The best order of 7 unequal line charges in a linear harmonic trap

7 classical particles move on the x axis: 5 of kind A (charge q = 1, trap energy 2x²), 1 of kind B (charge q = 2, trap energy 2x²) and 1 of kind C (charge q = 4, trap energy 0.5x²). A pair at distance r adds −qq′ ln r. Find the order in the ground state, and enclose its energy E₀.

Bounds, including the cost of other orders, are rounded outwards (lower ones down, upper ones up), and the closest rival's energy down and its slack up. Percentages come from the printed bounds.

Clusters first. Write each trap energy as kx²/2. The k total 25, so Lagrange's identity bounds the trap energy below by Σ_pairs kk′r²/50, and each pair can be minimized alone.
pair | number | energy | best r | minimum
AA | 10 | (8/25)r² − ln r | 1.25 | 0.2769
AB | 5 | (8/25)r² − 2 ln r | 1.768 | −0.1394
AC | 5 | (2/25)r² − 4 ln r | 5 | −4.4378
BC | 1 | (2/25)r² − 8 ln r | 7.071 | −11.6481
So E₀ ≥ −31.77. The sum of a triple's three such pair energies has the minimum (certified as below) AAA 1.177 (×10), AAB 0.345 (×10), AAC −8.487 (×10), BAC −16.219 (×5). Each pair lies in 5 triples, and dividing the total by 5 gives E₀ ≥ −30.15. The 35 clusters of 4, divided by 10, give −29.10. The 21 clusters of 5, divided by 10, give −28.35.

In a fixed order each pair energy is convex in x′ − x, so it lies above its tangent at trial positions, a constant force qq′/r. The particles then decouple. With G the net force on one from the others, minimizing kx²/2 − Gx gives E ≥ E_trial − Σ (kx − G)²/(2k) for that whole order. Take BAAAAAC at −1.8, −0.8, −0.3, 0.1, 0.5, 1, 5.2. For each later particle, a row gives the distance, the pair energy and the force on that particle.
B₁ | 1, 0, 2 | 1.5, −0.811, 1.333 | 1.9, −1.284, 1.053 | 2.3, −1.666, 0.87 | 2.8, −2.059, 0.714 | 7, −15.567, 1.143
A₂ | 0.5, 0.693, 2 | 0.9, 0.105, 1.111 | 1.3, −0.262, 0.769 | 1.8, −0.588, 0.556 | 6, −7.167, 0.667
A₃ | 0.4, 0.916, 2.5 | 0.8, 0.223, 1.25 | 1.3, −0.262, 0.769 | 5.5, −6.819, 0.727
A₄ | 0.4, 0.916, 2.5 | 0.9, 0.105, 1.111 | 5.1, −6.517, 0.784
A₅ | 0.5, 0.693, 2 | 4.7, −6.19, 0.851
A₆ | 4.2, −5.74, 0.952
particle | G | kx | slack
B₁ | −7.113 | −7.2 | 0.00095
A₂ | −3.103 | −3.2 | 0.0012
A₃ | −1.913 | −1.2 | 0.064
A₄ | 0.269 | 0.4 | 0.0021
A₅ | 2.538 | 2 | 0.036
A₆ | 4.198 | 4 | 0.0049
C₇ | 5.124 | 5.2 | 0.0029
The rows' pair energies sum to −21.387 − 7.219 − 5.942 − 5.496 − 5.497 − 5.74, and the trap adds 23.980. The minimum for BAAAAAC is therefore in [−27.42, −27.30].

trial for BAAAAAC | lower | upper | gap/(Σ_pairs qq′)
equal spacing 1.2 from −3, matched to the equilibrium | −51 | 2 | 110%
equilibrium rounded to 0.1 | −27.42 | −27.30 | 0.25%
equilibrium rounded to 0.01 | −27.3292 | −27.3280 | 0.0025%
equilibrium rounded to 0.001 | −27.328459 | −27.328444 | 3.1×10⁻⁵%
Here Σ_pairs qq′ = 48. Measured from the final upper bound, the cluster bounds leave 9.3%, 5.9%, 3.7% and 2.1%.

The closest rival, AAAAABC, taken at −1.4, −0.9, −0.5, −0.1, 0.4, 1.2, 5.4, has the unbalanced forces −0.193, −0.507, 0.146, 0.653, −0.464, 0.232, −0.067, so it can't go below its energy less its slack, −25.022 − 0.129 = −25.151. Certifying all 21 orders (up to reflection) at their equilibria, in interval arithmetic, took 0.05 s. The table has the lowest 14 and the highest two.
rank | order | spacings | E, at least
1 | BAAAAAC | 0.99, 0.46, 0.43, 0.44, 0.49, 4.14 | −27.328448
2 | AAAAABC | 0.50, 0.44, 0.43, 0.45, 0.84, 4.15 | −25.06
3 | ABAAAAC | 0.55, 0.73, 0.44, 0.44, 0.49, 4.15 | −24.81
4 | AAAABAC | 0.49, 0.44, 0.43, 0.65, 0.60, 4.15 | −23.60
5 | AABAAAC | 0.48, 0.54, 0.63, 0.45, 0.49, 4.16 | −23.57
6 | AAABAAC | 0.49, 0.43, 0.57, 0.59, 0.49, 4.16 | −23.19
7 | ACAAAAB | 0.51, 1.51, 0.46, 0.44, 0.46, 1.01 | −4.69
8 | ABAAACA | 0.53, 0.75, 0.45, 0.46, 1.52, 0.51 | −1.91
9 | AAAAACB | 0.49, 0.43, 0.42, 0.45, 1.42, 1.03 | −1.62
10 | AABAACA | 0.47, 0.52, 0.65, 0.47, 1.53, 0.50 | −0.44
11 | AAAABCA | 0.48, 0.43, 0.42, 0.64, 1.68, 0.49 | 0.06
12 | AAABACA | 0.48, 0.43, 0.55, 0.64, 1.54, 0.50 | 0.19
13 | AACAAAB | 0.43, 0.62, 1.05, 0.44, 0.46, 1.01 | 2.78
14 | AAAACAB | 0.48, 0.42, 0.42, 0.96, 0.71, 0.97 | 4.27
20 | AAACABA | 0.46, 0.41, 0.74, 0.86, 0.75, 0.49 | 8.51
21 | AAACBAA | 0.46, 0.41, 0.73, 1.11, 0.48, 0.45 | 10.33
The first equilibrium's energy is at most −27.328447. So −27.328448 ≤ E₀ ≤ −27.328447, and the ground state is BAAAAAC. Any inequivalent order costs at least 2.2 more, about 4.6% of Σ_pairs qq′.